Contact forces on a line: energy bounds for AABBC with masses 3 : 2 : 1

Particles on a continuous line, at zero total momentum, have H = Σpᵢ²/2mᵢ − Σgᵢⱼ δ(xᵢ − xⱼ), with ħ = 1, masses m_A = 3, m_B = 2 and m_C = 1, and couplings g_AA = 0, g_AB = 1, g_AC = 2, g_BB = 1 and g_BC = −1. Like particles are bosons. Bound the bottom E of the spectrum of AABBC, and test its stability.

Bounds given as decimals are rounded outwards (lower ones down, upper ones up), and decimal values of ε down. Percentages come from the printed numbers.

Pairs. If the kinetic energy is shared out as Σaᵢⱼpᵢⱼ², with pᵢⱼ conjugate to xᵢ − xⱼ, each attractive pair contributes at least −g²/4a. With μ the reduced mass, the naive a = 1/(8μ) drops the pairs' overall motion, and Hall and Post's a = (mᵢ + mⱼ)/(2μΣm) does not. Their optimized version also mixes spectators' momenta into each pᵢⱼ (particles are numbered alphabetically). Percentages are gaps to the best upper bound, relative to its size.
The attractive pairs AB, AC and BB get a = (5/48, 1/6, 1/8) and E ≥ 4 × (−12/5) + 2 × (−6) − 2 = −118/5 (263%), or a = (25/132, 8/33, 2/11) and E ≥ 4 × (−33/25) + 2 × (−33/8) − 11/8 ≥ −14.905 (129%). With p₁₃ = (p₁ − p₃)/2 + (3/79)p₂ + (5/79)p₄ + (15/79)p₅, p₁₅ = (p₁ − p₅)/2 + (17/180)p₂ + (41/180)(p₃ + p₄) and p₃₄ = (p₃ − p₄)/2, the shares can be a = (0.21463, 0.45453, 0.22750), rounded down, and E ≥ −10.159 (56%).

Orderings. Cut space into the orderings of the particles, and split each contact's g into shares y and y′ for the two orderings that meet there. In one ordering, give the particles numbers u that step up by y from left to right. Completing the squares |∂ᵢΨ + 2mᵢuᵢΨ|², with Σmu shifted to 0, absorbs those shares and leaves the energy ε = −2[Σmu² − (Σmu)²/Σm], so E ≥ min ε. One choice is y = g/2. Another is Barta's, 2mᵢuᵢ = −∂ᵢ ln ψ for ψ = exp(−Σκᵢⱼ|xᵢ − xⱼ|) with κ = μg, and then ε is ψ's local energy. Mirror images are counted together.
Here κ = 0 (AA), 6/5 (AB), 3/2 (AC), 1 (BB) and −2/3 (BC).
ordering | ε for y = g/2 | 2mu from ψ | its ε
AABBC | −36/11 | −39/10, −39/10, 31/15, 61/15, 5/3 | −11.662
AABCB | −2 | −39/10, −39/10, 31/15, 3, 41/15 | −12.506
AACBB | −45/11 | −39/10, −39/10, 13/3, 11/15, 41/15 | −16.462
ABABC | −70/11 | −39/10, −1/3, −3/2, 61/15, 5/3 | −8.462
ABACB | −102/11 | −39/10, −1/3, −3/2, 3, 41/15 | −335/36
ABBAC | −141/11 | −39/10, −1/3, 5/3, 9/10, 5/3 | −4.782
ABBCA | −81/11 | −39/10, −1/3, 5/3, −4/3, 39/10 | −6.682
ABCAB | −78/11 | −39/10, −1/3, 0, 3/2, 41/15 | −173/36
ABCBA | −2 | −39/10, −1/3, 0, 1/3, 39/10 | −5.126
ACABB | −309/11 | −39/10, 4/3, −9/10, 11/15, 41/15 | −5.562
ACBAB | −70/11 | −39/10, 4/3, −5/3, 3/2, 41/15 | −229/36
BAABC | −2 | −41/15, −3/2, −3/2, 61/15, 5/3 | −8.142
BAACB | −42/11 | −41/15, −3/2, −3/2, 3, 41/15 | −8.986
BABAC | −126/11 | −41/15, −3/2, 5/3, 9/10, 5/3 | −4.462
BACAB | −30 | −41/15, −3/2, 0, 3/2, 41/15 | −4.486
BBAAC | −69/11 | −41/15, −11/15, 9/10, 9/10, 5/3 | −3.662
Halving is limited by BACAB, where u = (0, 1/2, 3/2, 5/2, 3) and E ≥ −2[159/4 − (33/2)²/11] = −30 (362%). Barta's choice is limited by AACBB, and gives E ≥ −16.462 (153%).

Best shares. Maximizing min ε, with y + y′ ≥ g at each contact, is a convex problem, whose solution is rounded here. The last column compares its multipliers with the orderings' probabilities in the best one-term trial state, each rounded so that they add up to 1.
ordering | y | ε | probability
AABBC | 0, 0.84, 0.5, −0.35 | −6.761 | 0.052 / 0.037
AABCB | 0, 1, 0.53, −0.65 | −6.692 | 0.033 / 0.028
AACBB | 0, 1.84, −1.53, 0.5 | −6.754 | 0.080 / 0.039
ABABC | 0.42, 0.16, 0.94, −0.2 | −6.694 | 0.066 / 0.056
ABACB | 0.56, 0, 1.37, −0.8 | −6.810 | 0.047 / 0.042
ABBAC | 0.5, 0.5, 0.06, 0.76 | −6.731 | 0.078 / 0.088
ABBCA | 0.62, 0.5, −1.04, 1.24 | −6.741 | 0.044 / 0.046
ABCAB | 0.66, −0.11, 0.63, 0.29 | −6.669 | 0.039 / 0.049
ABCBA | 0.71, 0.04, 0.04, 0.71 | −6.763 | 0.012 / 0.017
ACABB | 0.74, 0.16, 0.18, 0.5 | −6.655 | 0.073 / 0.080
ACBAB | 1.09, −0.89, 0.82, 0.38 | −6.797 | 0.062 / 0.066
BAABC | 0.58, 0, 1.02, −0.07 | −6.704 | 0.083 / 0.079
BAACB | 0.44, 0, 1.58, −0.93 | −6.730 | 0.070 / 0.060
BABAC | 0.5, 0.6, −0.02, 0.91 | −6.760 | 0.105 / 0.126
BACAB | 0.34, 0.42, 0.42, 0.34 | −6.738 | 0.030 / 0.035
BBAAC | 0.5, 0.4, 0, 1.26 | −6.729 | 0.126 / 0.152
So E ≥ −6.810, and with six decimals in y, E ≥ −6.732 (3.6%, 0.1 s).

Upper bounds. The state exp(−Σ c × gap between neighbours) is continuous if each rate c depends only on the two groups that the gap separates, and an ordering then has weight Π1/c, as does its mirror image.
Barta's ψ has c = 39/10 (A|ABBC), 41/15 (B|AABC), 5/3 (C|AABB), 39/5 (AA|BBC), 127/30 (AB|ABC), 77/30 (AC|ABB), 52/15 (BB|AAC) and 86/15 (BC|AAB), and the weighted mean of its unrounded ε gives E ≤ −6.129. Rates (4, 2.8, 2.1, 6.9, 4.6, 3.4, 3.8, 5.4) give −6.394, and a sum of six such terms gives −6.496 (6.2 s).

Result. The same method bounds the fragments, whose energies are the break-up thresholds. For the whole cluster, −6.732 ≤ E ≤ −6.496. The thresholds obey E(AABC) ≥ −4.506, E(AABB) ≥ −4.358, E(AAC) + E(BB) ≥ −4.112 and E(ABB) + E(AC) ≥ −3.767, and the rest are no lower than the last, so AABBC is stable by at least 1.9.